An entropy bound for a polygonal well

(a) A particle in the plane has H = −∇² + N (ħ²/2m = 1), where N = max[|−3x|, |−3x − 3y|, |−2x − 3y|]. Enclose its lowest energy E₀.
(b) As in (a), with N = max[|2x + 3y|, |−6x − y|, |−3x − 3y|].

Bounds are rounded outwards (lower ones down, upper ones up). Percentage gaps come from the rounded numbers as printed.

(a) Cut the polygon N ≤ 1 into triangles from the origin, which come in opposite pairs. Half of the polygon's sides are
  −3x = 1 from (−1/3, 5/9) to (−1/3, 0): area 5/54, |∇N|² = 9
  −3x − 3y = 1 from (−1/3, 0) to (0, −1/3): area 1/18, |∇N|² = 18
  −2x − 3y = 1 from (0, −1/3) to (1/3, −5/9): area 1/18, |∇N|² = 13
So its area is A = 2(5/54 + 1/18 + 1/18) = 11/27, and |∇N|² has the mean μ = 2(5/6 + 1 + 13/18)/(11/27) = 138/11.

The logarithmic Sobolev inequality and Gibbs's principle give βE₀ ≥ 2 + ln(πβ/Z) for every β > 0, where Z = ∫exp(−βN) = 2A/β². The best β makes the right side 3. The logarithmic Sobolev bound is E₀ ≥ 3(π/(2eA))^(1/3) = 3(27π/(22e))^(1/3) > 3.37.

The state exp(−aN²/2) has the energy μa + √(π/(4a)). The best width of the trial state gives E₀ ≤ 3(πμ/16)^(1/3) = 3(69π/88)^(1/3) < 4.06.

So 3.37 ≤ E₀ ≤ 4.06, a gap of 17% of the upper bound. A grid gives about 3.61 (uncertified).

(b) Half of the polygon's sides are
  2x + 3y = 1 from (0, 1/3) to (−1/4, 1/2): area 1/24, |∇N|² = 13
  −6x − y = 1 from (−1/4, 1/2) to (−2/15, −1/5): area 7/120, |∇N|² = 37
  −3x − 3y = 1 from (−2/15, −1/5) to (0, −1/3): area 1/45, |∇N|² = 18
So its area is A = 2(1/24 + 7/120 + 1/45) = 11/45, and |∇N|² has the mean μ = 2(13/24 + 259/120 + 2/5)/(11/45) = 279/11.

The logarithmic Sobolev bound is E₀ ≥ 3(π/(2eA))^(1/3) = 3(45π/(22e))^(1/3) > 3.99.

The best width of the trial state gives E₀ ≤ 3(πμ/16)^(1/3) = 3(279π/176)^(1/3) < 5.13.

So 3.99 ≤ E₀ ≤ 5.13, a gap of 22% of the upper bound. A grid gives about 4.40 (uncertified).